The hyperfine ground state of a copper complex with 22 nuclei

A spin 1/2, S₁, has H = Σ A S₁·I (model values, MHz) with 1 × ⁶³Cu (I = 3/2, A = 30), 8 × ¹⁴N (I = 1, A = 5), 1 × ¹⁴N (I = 1, A = 3), 8 × ¹⁴N (I = 1, A = 2) and 4 × ³¹P (I = 1/2, A = −15). Bound the lowest energy E₀.

Bounds are rounded outwards (lower ones down, upper ones up), term by term in the sums for δ. Errors come from the printed bounds.

E₀ is at least the sum of the minima of H's parts, and for spins a ≤ b a dot product lies between −a(b+1) and ab. Nucleus by nucleus, E₀ ≥ −30×(1/2)×(3/2 + 1) − 8×5×(1/2)×(1 + 1) − 3×(1/2)×(1 + 1) − 8×2×(1/2)×(1 + 1) − 4×15×(1/2)×(1/2) = −111.5.

Call the groups' total spins S₂ to S₆. A star of bonds has no sign problem, so by Perron–Frobenius the ground state has each at its largest size, K = 3/2 for S₂, 8×1 = 8 for S₃, 1 for S₄, 8×1 = 8 for S₅ and 4×1/2 = 2 for S₆. Lieb–Mattis gives its total spin, S = |3/2 + 8 + 1 + 8 − 2 − 1/2| = 16. The collinear state gives E₀ ≤ −(1/2)×(30×3/2 + 5×8 + 3×1 + 2×8 + 15×2) = −67, and group by group E₀ ≥ −30×(1/2)×(3/2 + 1) − 5×(1/2)×(8 + 1) − 3×(1/2)×(1 + 1) − 2×(1/2)×(8 + 1) − 15×(1/2)×2 = −87.

Slice the couplings into nested layers, each with one coupling to a sum of spins S(…):
  25 S₁·S₂ ≥ −25×(1/2)×(3/2 + 1) = −31.25
  2 S₁·S(2,3) ≥ −2×(1/2)×(19/2 + 1) = −10.5
  S₁·S(2,3,4) ≥ −1×(1/2)×(21/2 + 1) = −5.75
  2 S₁·S(2,3,4,5) ≥ −2×(1/2)×(37/2 + 1) = −19.5
  −15 S₁·S₆ ≥ −15×(1/2)×2 = −15
So E₀ ≥ −82.

The negative couplings give at least −15, and the positive ones can be treated better. For spin 1/2 and A > 0 the ground state has every group up and the central spin down, mixed with single flip-flops. Its energy is −ΣAK/2 − δ, where the secular equation reads δ = Σ A²K/(2ΣAK + 2δ − A). Here 2ΣAK = 208 and A²K = 30²×3/2 = 1350, 5²×8 = 200, 3²×1 = 9, 2²×8 = 32. The right side falls with δ, so upper and lower bounds alternate, starting from half the largest A:
  δ ≤ 15 gives δ ≥ 1350/208 + 200/233 + 9/235 + 32/236 ≥ 6.49 + 0.858 + 0.038 + 0.135 = 7.521
  δ ≥ 7.521 gives δ ≤ 1350/193.042 + 200/218.042 + 9/220.042 + 32/221.042 ≤ 6.994 + 0.918 + 0.041 + 0.145 = 8.098
  δ ≤ 8.098 gives δ ≥ 1350/194.196 + 200/219.196 + 9/221.196 + 32/222.196 ≥ 6.9517 + 0.9124 + 0.0406 + 0.144 = 8.0487
  δ ≥ 8.0487 gives δ ≤ 1350/194.0974 + 200/219.0974 + 9/221.0974 + 32/222.0974 ≤ 6.9553 + 0.9129 + 0.0408 + 0.1441 = 8.0531
So E₀ ≥ −15 − (208/4 + 8.0531) = −75.0531.

From above, couple spins of sizes a and b to c (a ⊗ b → c), step by step. In a coupled state Sᵢ acts as gᵢS(X) (projection theorem), with g = 1 at first. Joining X to Y adds the energy G times the product S(X)·S(Y), where G = Σ A gᵢgⱼ over the bonds between them:
  Align S(1,6) to 5/2: g = 1/5 for spin 1/2 and 4/5 for spin 2, inner bonds −15×1 = −15.
  Align S(2,3,4) to 21/2: g = 2/21 for spin 1, 1/7 for spin 3/2 and 16/21 for spin 8.
  S(1,6) with S(2,3,4), 5/2 ⊗ 21/2 → 8: product (72 − 8.75 − 120.75)/2 = −28.75, G = 30×(1/7)×(1/5) + 5×(1/5)×(16/21) + 3×(2/21)×(1/5) = 176/105, energy −1012/21; g scales by (8.75 − 28.75)/72 = −5/18 and 23/18.
  S(1,2,3,4,6) with S₅, 8 ⊗ 8 → 16: product (272 − 72 − 72)/2 = 64, G = 2×(−1/18) = −1/9, energy −64/9.
So E₀ ≤ −15 − 1012/21 − 64/9 = −4429/63, with S = 16.

Diagonalizing 169 states certifies −74.258 ≤ E₀ ≤ −74.257 MHz. Measured from the upper end, and relative to the 7.257 that it gains below the collinear state, the errors are 513% for nuclei, 176% for groups, 107% for layers, 11% for δ and 55% for the coupled state. At total Sᶻ = 16, ⟨Sᶻ⟩ ≈ −0.430 for S₁, 1.384 for S₂, 7.916 for S₃, 0.995 for S₄, 7.980 for S₅ and −1.845 for S₆.